Magnetization steps of spins 1 on an octahedron

All 6 sites have spin s = 1. H = Σ J Sᵢ·Sⱼ over 12 bonds:
J = 1 on 1–2, 1–3, 1–4, 1–5, 2–3, 2–5, 2–6, 3–4, 3–6, 4–5, 4–6, 5–6
Bound the lowest energy E(S) of each total spin. With M the total Sᶻ, which M are provably the ground state's in H − hM?

Bounds on E(S) are rounded outwards (lower ones down, upper ones up). Gaps, steps and percentages come from the printed numbers.

The polarized state has E(6) = 12×1 = 12. A magnon Σ uᵢS⁻ᵢ lowers this by ε if εuᵢ = Σⱼ J sⱼ(uᵢ − uⱼ). Here Σⱼ J sⱼ is 4 on every site, which leads to ε(ε − 4)³(ε − 6)² = 0. The largest ε is 6 (2-fold). With each spin split into 2s spins 1/2, magnons are bosons whose hard cores and SᶻSᶻ repulsion (J > 0) only raise the energy, so E(6 − k) ≥ 12 − 6k, and ε is the saturation field. A mode with this ε has u = 1 on {1,6} and −1 on {2,4}, and 0 elsewhere.

For S = 1, split H − 2M into solvable pieces and their symmetry images, whose minima add up to a lower bound. S(A) sums the spins on the sites A. M′ is a piece's own M:
  0.25 S(1,2,3)² − 0.5M′ is least at spin 0: 0.25×0 − 0.5×0 = 0 [8 images]
Bonds in several pieces get their full J: 2×0.5 = 1 on 1–2 (and bonds equivalent by symmetry). The pieces' fields total 4×0.5 = 2 on every site. Subtract the squares' s(s+1) terms, 12. The sum is −12, so at M = S, E(S) ≥ −12 + 2S.

A moment bound minimizes ⟨H⟩ requiring only ⟨O†O⟩ ≥ 0 for spin polynomials O of a given degree (at degree 3, scalars and vectors on connected sites), and that S² acts as S(S+1) in the moments used. From degree 2 it also uses two facts about a sector's lowest state: ⟨[H, Sᵢ·Sⱼ×Sₖ]⟩ = 0, and ⟨[O, [H, O]]⟩ ≥ 0 for O = Σ c Sᵢ·Sⱼ. At S = 1 the sizes are 2 (<0.1 s), 11 (<0.1 s) and 34 (0.1 s) moments. Certified bounds on E(S), with the pieces retuned for each S:
S | multiplets | magnons ≥ | pieces ≥ | degree 1 ≥ | degree 2 ≥ | degree 3 ≥ | trial ≤
5 | 5 | 6.000 | 6.000 | 2.999 | 5.999 | 5.999 | 6.000
4 | 15 | 0.000 | 0.000 | −2.001 | 0.999 | 0.999 | 1.001
3 | 29 | −6.000 | −4.000 | −6.001 | −3.001 | −3.001 | −2.999
2 | 40 | −12.000 | −8.000 | −9.001 | −6.001 | −6.001 | −5.999
1 | 36 | −18.000 | −10.000 | −11.001 | −8.001 | −8.001 | −7.999
0 | 15 | −24.000 | −12.000 | −12.001 | −9.001 | −9.001 | −8.999

Relative to the spectrum's width, about 12 + 8.999 = 20.999, the worst gaps to the trial energies are 71% for magnons (at S = 0), 14% for pieces (at S = 0), 14% for degree 1 (at S = 0), mere rounding for degree 2 and mere rounding for degree 3.

M = S is lowest wherever its trial energy − hS is below the lower bound − hS′ of every other spin S′. That proves these steps below saturation:
  M = 0 between h = 0 and −8.001 + 8.999 = 0.998
  M = 1 between h = −7.999 + 9.001 = 1.002 and −6.001 + 7.999 = 1.998
  M = 2 between h = −5.999 + 8.001 = 2.002 and −3.001 + 5.999 = 2.998
  M = 3 between h = −2.999 + 6.001 = 3.002 and 0.999 + 2.999 = 3.998
  M = 4 between h = 1.001 + 3.001 = 4.002 and 6 − 1.001 = 4.999
  M = 5 between h = 6 − 0.999 = 5.001 and 12 − 6 = 6
The widest of these, at 5/6 of the full M, spans 17% of the saturation field.